Casimir bounds for spins 1 and 5/2 on a gyroelongated triangular pyramid

Sites 1…6 have spin s = 1; site 7 has spin s = 5/2. H = Σ J Sᵢ·Sⱼ over 15 bonds:
J = 2 on 1–4, 1–5, 2–5, 2–6, 3–4, 3–6
J = 1 on 1–2, 1–3, 1–7, 2–3, 2–7, 3–7, 4–5, 4–6, 5–6
Bound E₀, the lowest of its 4374 energies, by splitting H into solvable pieces.

Bounds are rounded outwards (lower ones down, upper ones up). Gaps, the slack and its shares come from the printed numbers.

If H is a sum of pieces, E₀ is at least the sum of their lowest eigenvalues. S(A) sums the spins on the sites A, so S(A)² = Σ s(s+1) + 2Σ Sᵢ·Sⱼ. Two such spins of sizes a and b, coupled to c (written a ⊗ b → c), have S(A)·S(B) = [c(c+1) − a(a+1) − b(b+1)]/2. Images are under the 6 symmetries generated by (2 3)(4 5) and (1 2 3)(4 5 6).

Minimizing each bond, E₀ ≥ −6×1×(1 + 1) − 6×2×1×(1 + 1) − 3×1×(5/2 + 1) = −46.5. That would need S₁·S(2,3,4,5,7) = −4×2 − 3.5 = −11.5, below its minimum −7.5.

A star is a site with some of its neighbours. A linear program shares the couplings among stars:
  0.5 S₁·S(2,4,5,7) ≥ −0.5×1×(11/2 + 1) = −3.25 [6 images]
  0.5 S₄·S(1,3,5) ≥ −0.5×1×(3 + 1) = −2; likewise S₄·S(1,3,6), S₅·S(1,2,4), S₅·S(1,2,6), S₆·S(2,3,4) and S₆·S(2,3,5)
Pairs in several pieces get their full J: 2×0.5 = 1 on 1–2, 1–7, 4–5; 4×0.5 = 2 on 1–4 (and pairs equivalent by symmetry). So E₀ ≥ −6×3.25 − 6×2 = −31.5. No weights do better: ⟨Sᵢ·Sⱼ⟩ = −1 on 1–2, 1–3, 2–3, 4–5, 4–6, 5–6; −1.5 on 1–4, 1–5, 2–5, 2–6, 3–4, 3–6; −2.5 on 1–7, 2–7, 3–7 obeys all such inequalities at this energy. But it makes S(1,2,3,7)² = 14.75 + 2×(−3×1 − 3×2.5) = −6.25, below its minimum 0.75.

Adding triangles and tetrahedra:
  0.5 S(1,2,3,7)² ≥ 0.5×(1/2)×(3/2) = 0.375
  S₁·S(4,5) ≥ −1×(2 + 1) = −3; likewise S₂·S(5,6) and S₃·S(4,6)
  0.5 S(1,4,5)² ≥ 0; likewise S(2,5,6)² and S(3,4,6)²
Pairs in several pieces get their full J: 2×1 = 2 on 1–4 (and pairs equivalent by symmetry). Subtract the squares' s(s+1) terms, 6×2 + 0.5×8.75 = 16.375. So E₀ ≥ 0.375 − 3×3 − 16.375 = −25. Bicliques such as S(1,6)·S(2,3,4,5) gain nothing.

S(A)², S(B)² and S(A)·S(B) commute, so mixed pieces are solvable too, bonded or not:
  (9/76) S₇·S(1…6) + (63/304) S(1…6)² is least at 5/2 ⊗ 1 → 3/2: (9/76)×(−7/2) + (63/304)×2 = 0
  (7/12) S₁·S(2,3,4,5,7) + (1/12) S(2,3,4,5,7)² is least at 1 ⊗ 7/2 → 5/2: (7/12)×(−9/2) + (1/12)×(63/4) = −21/16 [3 images]
  −(341/456) S₁·S(2,3,6) + (341/912) S(2,3,6)² is least at 1 ⊗ 1 → 2: −(341/456)×1 + (341/912)×2 = 0 [3 images]
  −(2/57) S₇·S(1,4,5) + (5/114) S(1,4,5)² is least at 5/2 ⊗ 1 → 7/2: −(2/57)×(5/2) + (5/114)×2 = 0 [3 images]
  −(29/76) S₇·S(4,5,6) + (151/912) S(4,5,6)² is least at 5/2 ⊗ 2 → 9/2: −(29/76)×5 + (151/912)×6 = −139/152
Pairs in several pieces get their full J: 341/456 + 2×7/12 + 63/152 + 1/6 − 2×341/456 = 1 on 1–2; 341/456 + 7/12 + 63/152 + 1/6 + 5/57 = 2 on 1–4; 63/152 + 2×1/6 − 341/456 = 0 on 1–6; 7/12 + 2×1/6 + 9/76 − 2/57 = 1 on 1–7; 63/152 + 151/456 + 1/6 + 5/57 = 1 on 4–5; 2×1/6 + 9/76 − 2×2/57 − 29/76 = 0 on 4–7 (and pairs equivalent by symmetry). Subtract the squares' s(s+1) terms, (1/4)×(35/4) + (13/2)×2 = 243/16. So E₀ ≥ −3×21/16 − 139/152 − 243/16 = −1523/76.

Any state's mean energy bounds E₀ from above. A collinear state with 4, 5, 6, 7 down frustrates 1–2, 1–3, 2–3, 4–5, 4–6, 5–6 and gives −3×2.5 − 6×2 + 6×1 = −13.5. In a coupled state Sᵢ acts as gᵢS(A) (projection theorem), with g = 1 at first. Joining A to B adds the energy K times the product S(A)·S(B), where K = Σ J gᵢgⱼ over the bonds between them:
  Align S(1,3) to 2: g = 1/2, inner bonds 1×1 = 1.
  Align S(5,6,7) to 9/2: g = 2/9 for s = 1 and 5/9 for s = 5/2, inner bonds 1×1 = 1.
  S₂ with S(5,6,7), 1 ⊗ 9/2 → 7/2: product (15.75 − 2 − 24.75)/2 = −5.5, K = 2×2×(2/9) + 1×(5/9) = 13/9, energy −143/18; g scales by (2 − 5.5)/15.75 = −2/9 and 11/9.
  S(2,5,6,7) with S₄, 7/2 ⊗ 1 → 9/2: product (24.75 − 15.75 − 2)/2 = 3.5, K = 2×1×(22/81) = 44/81, energy 154/81; g scales by (15.75 + 3.5)/24.75 = 7/9 and 2/9.
  S(1,3) with S(2,4,5,6,7), 2 ⊗ 9/2 → 5/2: product (8.75 − 6 − 24.75)/2 = −11, K = 2×1×(−14/81)×(1/2) + 2×2×(2/9)×(1/2) + 2×2×(154/729)×(1/2) + 2×1×(1/2)×(385/729) = 11/9, energy −121/9.
So E₀ ≤ 2×1 − 143/18 + 154/81 − 121/9 = −2833/162, with S = 5/2.

method | certified E₀ | relative gap to −18.891
15 bonds | ≥ −46.500 | 146%
+ 115 stars | ≥ −31.500 | 67%
+ 12 triangles and tetrahedra | ≥ −25.000 | 32%
+ 39 bicliques | ≥ −25.000 | 32%
11 pieces as above | ≥ −20.040 | 6.1%
SDP, ⟨O†O⟩ ≥ 0 for O linear in the spins (6 moments, <0.1 s) | ≥ −24.681 | 31%
SDP, O quadratic (56 moments, <0.1 s) | ≥ −19.175 | 1.5%
collinear | ≤ −13.500 | 29%
coupled | ≤ −17.487 | 7.4%
diagonalization (blocks ≤ 140, <0.1 s) | −18.892 to −18.891 | 0

Uncertified ⟨Sᵢ·Sⱼ⟩, averaged over images, in the ground state (coupled state in brackets): 0.69 (0.97) on 1–2, −1.28 (−1.20) on 1–4, −2.54 (−2.95) on 1–7, 0.69 (0.97) on 4–5. The last split's slack, −18.891 + 20.04 = 1.149, divides among its pieces by how far their means in that state (from unrounded correlations) exceed their minima:
piece | mean | minimum | share with images
−(341/456) S₁·S(2,3,6) + (341/912) S(2,3,6)² | 0.162 | 0 | 42%
(9/76) S₇·S(1…6) + (63/304) S(1…6)² | 0.30 | 0 | 26%
(7/12) S₁·S(2,3,4,5,7) + (1/12) S(2,3,4,5,7)² | −1.247 | −1.3125 | 17%
−(2/57) S₇·S(1,4,5) + (5/114) S(1,4,5)² | 0.033 | 0 | 9%
−(29/76) S₇·S(4,5,6) + (151/912) S(4,5,6)² | −0.844 | −139/152 | 6%

Diagonalization finds S = 5/2 for the ground state. It puts other total spins, led by 3/2, above −17.991, so at least 0.9 higher.